⁶¹Zn in the f7/2–p3/2 shell model with a contact force

⁶¹Zn is modelled as ten protons and eleven neutrons outside an inert ⁴⁰Ca core, in the finite basis of the orbits 0f7/2 and 1p3/2 at ε = 0 and 2.1 MeV. They interact only through the contact force −C b³ δ(r₁ − r₂), for oscillator orbitals of length b, with C = 80 MeV. Bound the ground-state energy E, the lowest of 90 levels.

Bounds are rounded outwards (lower ones down, upper ones up). Gaps come from the printed numbers.

Diagonal elements of the interaction V, in MeV:
f7/2–f7/2, J = 0…7: −3.89, −2.04, −0.93, −0.96, −0.45, −0.91, −0.23, −1.59
f7/2–p3/2, J = 2…5: −0.75, −0.83, −0.07, −1.46 (T = 0) and −1.13, 0, −0.35, 0 (T = 1)
p3/2–p3/2, J = 0…3: −2.88, −1.73, −0.58, −1.73
Between J = 0 pairs in f7/2, p3/2, V ≈ [−3.89, −1.55; −1.55, −2.88].

Average over all determinants of protons (f7/2)⁸ (p3/2)², neutrons (f7/2)⁸ (p3/2)³. Pair counts times means of the unrounded V, isospin 0 then 1, are 36·(−1.297) + 84·(−0.556) for f7/2–f7/2, 20·(−0.821) + 60·(−0.274) for f7/2–p3/2 and 3.75·(−1.729) + 6.25·(−0.960) for p3/2–p3/2. With Σε = 10.5, this centroid gives E ≤ −128.23.

H is the sum over 210 pairs of V + (ε₁ + ε₂)/20, whose lowest eigenvalues, with their (J, T), are at least −4.946 (0, 1), −2.674 (1, 0), −1.989 (3, 0) and −1.829 (5, 0). So E ≥ 210·(−4.946) ≥ −1038.66. By Sasaki's bound one pair state holds at most (21 − 1)/2 = 10 pairs, so filling the multiplets gives E ≥ 30·(−4.946) + 30·(−2.674) + 70·(−1.989) + 80·(−1.829) ≥ −514.15.

Minimizing ⟨H⟩ over two-body density matrices that obey necessary conditions gives a lower bound. Coupled to good angular momentum, the matrix has 30 entries, with ⟨T²⟩ ≥ 3/4. D, Q and G require ⟨O†O⟩ ≥ 0 for O = aa, a†a† and a†a, and T1 and T2 require ⟨O†O + OO†⟩ ≥ 0 for a†a†a† and a†a†a, in blocks labelled by the rank and isospin of O. Where a row's optimum clearly violates a block not yet imposed, one is named.
conditions | blocks, largest size | E ≥ | gap | violated eigenvalue | time
D | 12, 3 | −1038.65 | 28086% | G(1, 0): −17 | 20 ms
DQ | 24, 3 | −136.60 | 159% | G(1, 0): −0.24 | 30 ms
DG | 28, 4 | −138.47 | 217% | Q(4, 0): −0.18 | 40 ms
DQG | 40, 4 | −132.81 | 42% | T2(5/2, 1/2): −0.0091 | 50 ms
+T1 | 58, 12 | −132.81 | 42% | T2(5/2, 1/2): −0.0091 | 0.1 s
+T2 | 79, 34 | −132.65 | 37% | – | 0.3 s
From above, Hartree–Fock (0.2 s) gives −129.58 and diagonalization (90 states, 60 ms) gives −131.46. So −132.65 ≤ E ≤ −131.46 MeV, with the lower bound from the +T2 row, whose own certificate isn't printed. Gaps to that upper bound are shares of 3.23 MeV, the trial state's gain below the centroid.

In the trial state, the DQG certificate's squares make up its gap of 1.35 MeV (G 67%, Q 33%). Of its 16 G blocks, these matter most. Listed, from unrounded values, are the lowest eigenvalue at the DQ optimum, the MeV lost if the block is dropped, its squares' value in the trial state, and the main transitions in its leading square.
block | eigenvalue | loss | value | transitions
(1, 0) | −0.24 | 0.30 | 0.16 | 85% f7/2→f7/2, 15% p3/2→p3/2
(3, 0) | −0.24 | 0.26 | 0.37 | 35% p3/2→f7/2, 33% p3/2→p3/2, 28% f7/2→f7/2
(2, 0) | −0.12 | 0.11 | 0.14 | 88% p3/2→f7/2, 12% f7/2→p3/2
(4, 0) | −0.12 | 0.085 | 0.20 | 89% p3/2→f7/2, 11% f7/2→p3/2

The orbits' occupations (uncertified), and the number of pairs in the fullest J = 0 isotriplet, with I the total spin:
optimum | f7/2 | p3/2 | pairs | ⟨I²⟩
DQ | 14.89 | 6.11 | 5.04 | −24.6
DQG | 15.46 | 5.54 | 3.46 | 1.4
+T1 | 15.46 | 5.54 | 3.46 | 1.4
+T2 | 15.53 | 5.47 | 3.37 | 0.2
Hartree–Fock | 16.00 | 5.00 | 3.00 | 6.8
diagonalization | 15.74 | 5.26 | 3.11 | 3.8
The +T2 optimum is still no state, as an odd number of nucleons has ⟨I²⟩ ≥ 3/4.

Neighbouring nuclei, with the same H, have these two lower bounds and upper bound:
nucleus | DQG | +T2, proton number fixed exactly | E ≤
⁵⁹Zn | −117.50 | −116.07 | −114.17
⁶⁰Zn | −126.07 | −125.26 | −125.15
⁶¹Zn | −132.81 | −131.71 | −131.46
For ⁶¹Zn itself, fixing the proton number sharpens the result to E ≥ −131.71 MeV. Removing a neutron from ⁶¹Zn changes E by 6.20 to 6.56 MeV.